Concavity between exact solutions for a hindered plane rotor

(a) A plane rotor has H = −d²/dθ² + V with V = −2 − 12 cos θ − 2 cos 2θ, on 2π-periodic functions and in units of its rotational constant. E₀ is its lowest energy among states odd in θ. Enclose E₀ using nearby potentials whose lowest states are known in closed form.
(b) As in (a), with V = −9/2 − 18 cos θ − (9/2) cos 2θ.

Bounds, including those on roots, are rounded outwards (lower ones down, upper ones up). Gaps and percentages come from the rounded numbers as printed.

(a) Writing ψ = f(θ) sin θ turns H into −∇² + V on f, where ∇²f = f″ + 2f′ cot θ, with weight sin²θ, and V gains the constant 1. With c = cos θ ∈ [−1, 1] and the constant 1 included, V = −4c² − 12c + 1.

Let λ be the coefficient of c in V, here −12. The lowest level E(λ) is a minimum of linear functions, so it is concave. With φ = e^(2c),
  Hφ = [(λ + 6)c − 3]φ
  H(cφ) = [(λ + 10)c² − 4]φ
  H(c²φ) = [(λ + 14)c³ + 5c² − 8c − 2]φ
  H(c³φ) = [(λ + 18)c⁴ + 12c³ − 12c² − 6c]φ
At λ = −4N − 6, H keeps polynomials of degree N in c, times φ. The N + 1 eigenfunctions so found have at most N nodes in 0 < θ < π, so they are the lowest.

N = 0, λ = −6: E = −3.

N = 1, λ = −10: the matrix [[−3, −4], [−4, 0]] has the characteristic polynomial E² + 3E − 16, with lowest root −3/2 − √73/2, between −5.7721 and −5.772.

N = 2, λ = −14: the matrix [[−3, −4, −2], [−8, 0, −8], [0, −4, 5]] has the characteristic polynomial E³ − 2E² − 79E + 128, with lowest root between −8.7295 and −8.7294.

N = 3, λ = −18: the matrix [[−3, −4, −2, 0], [−12, 0, −8, −6], [0, −8, 5, −12], [0, 0, −4, 12]] has the characteristic polynomial E(E³ − 14E² − 151E + 1812), with lowest root between −11.8024 and −11.8023.

The chord from N = 1 to 2 lies under the curve, so E₀ ≥ (1/2)(−5.7721) + (1/2)(−8.7295) ≥ −7.2508. The chord from N = 3 to 2, continued, lies over it: E₀ ≤ (3/2)(−8.7294) − (1/2)(−11.8024) ≤ −7.1929. The chord from N = 0 to 1, continued, lies over it: E₀ ≤ (3/2)(−5.772) − (1/2)(−3) ≤ −7.158.

A rough trial state does no better. Take f = 1 + 4c + 4c², so that f′ = (−8c − 4) sin θ. Averaging over the normalized measure, ⟨cⁿ⁺²⟩/⟨cⁿ⟩ = (n + 1)/(n + 4) and odd moments vanish, so ⟨c²⟩ = 1/4, ⟨c⁴⟩ = 1/8 and ⟨c⁶⟩ = 5/64. Then
  norm = ⟨16c⁴ + 32c³ + 24c² + 8c + 1⟩ = 2 + 6 + 1 = 9
  kinetic = ⟨−64c⁴ − 64c³ + 48c² + 64c + 16⟩ = −8 + 12 + 16 = 20
  potential = ⟨−64c⁶ − 320c⁵ − 464c⁴ − 288c³ − 76c² − 4c + 1⟩ = −5 − 58 − 19 + 1 = −81
and E₀ ≤ (20 − 81)/9 = −61/9 < −6.7777.

So −7.2508 ≤ E₀ ≤ −7.1929, a gap of 0.66% of the height above the bottom of the well (8.77). Numerically (uncertified) E₀ ≈ −7.23331. On the same scale the lower bound misses it by 0.20%, and the upper bounds −7.1929, −7.1580 and −6.7777 by 0.46%, 0.86% and 5.2%.

(b) With c = cos θ ∈ [−1, 1] and the constant 1 included, V = −9c² − 18c + 1.

Let λ be the coefficient of c in V, here −18. With φ = e^(3c),
  Hφ = [(λ + 9)c − 8]φ
  H(cφ) = [(λ + 15)c² − 5c − 6]φ
  H(c²φ) = [(λ + 21)c³ − 12c − 2]φ
  H(c³φ) = [(λ + 27)c⁴ + 7c³ − 18c² − 6c]φ
At λ = −6N − 9, H keeps polynomials of degree N in c, times φ.

N = 0, λ = −9: E = −8.

N = 1, λ = −15: the matrix [[−8, −6], [−6, −5]] has the characteristic polynomial E² + 13E + 4, with lowest root −13/2 − 3√17/2, between −12.6847 and −12.6846.

N = 2, λ = −21: the matrix [[−8, −6, −2], [−12, −5, −12], [0, −6, 0]] has the characteristic polynomial E³ + 13E² − 104E − 432, with lowest root between −17.5274 and −17.5273.

N = 3, λ = −27: the matrix [[−8, −6, −2, 0], [−18, −5, −12, −6], [0, −12, 0, −18], [0, 0, −6, 7]] has the characteristic polynomial E⁴ + 6E³ − 411E² − 208E + 15840, with lowest root between −22.4782 and −22.4781.

The chord from N = 1 to 2 lies under the curve, so E₀ ≥ (1/2)(−12.6847) + (1/2)(−17.5274) ≥ −15.1061. The chord from N = 3 to 2, continued, lies over it: E₀ ≤ (3/2)(−17.5273) − (1/2)(−22.4782) ≤ −15.0518. The chord from N = 0 to 1, continued, lies over it: E₀ ≤ (3/2)(−12.6846) − (1/2)(−8) ≤ −15.0269.

A rough trial state does no better. Take f = 1 + 8c + 10c², so that f′ = (−20c − 8) sin θ. Averaging over the normalized measure, ⟨cⁿ⁺²⟩/⟨cⁿ⟩ = (n + 1)/(n + 4) and odd moments vanish, so ⟨c²⟩ = 1/4, ⟨c⁴⟩ = 1/8 and ⟨c⁶⟩ = 5/64. Then
  norm = ⟨100c⁴ + 160c³ + 84c² + 16c + 1⟩ = 25/2 + 21 + 1 = 69/2
  kinetic = ⟨−400c⁴ − 320c³ + 336c² + 320c + 64⟩ = −50 + 84 + 64 = 98
  potential = ⟨−900c⁶ − 3240c⁵ − 3536c⁴ − 1496c³ − 213c² − 2c + 1⟩ = −1125/16 − 442 − 213/4 + 1 = −9033/16
and E₀ ≤ (98 − 9033/16)/(69/2) = −7465/552 < −13.5235.

So −15.1061 ≤ E₀ ≤ −15.0518, a gap of 0.46% of the height above the bottom of the well (11.9). Numerically (uncertified) E₀ ≈ −15.09018. On the same scale the lower bound misses it by 0.13%, and the upper bounds −15.0518, −15.0269 and −13.5235 by 0.32%, 0.53% and 13%.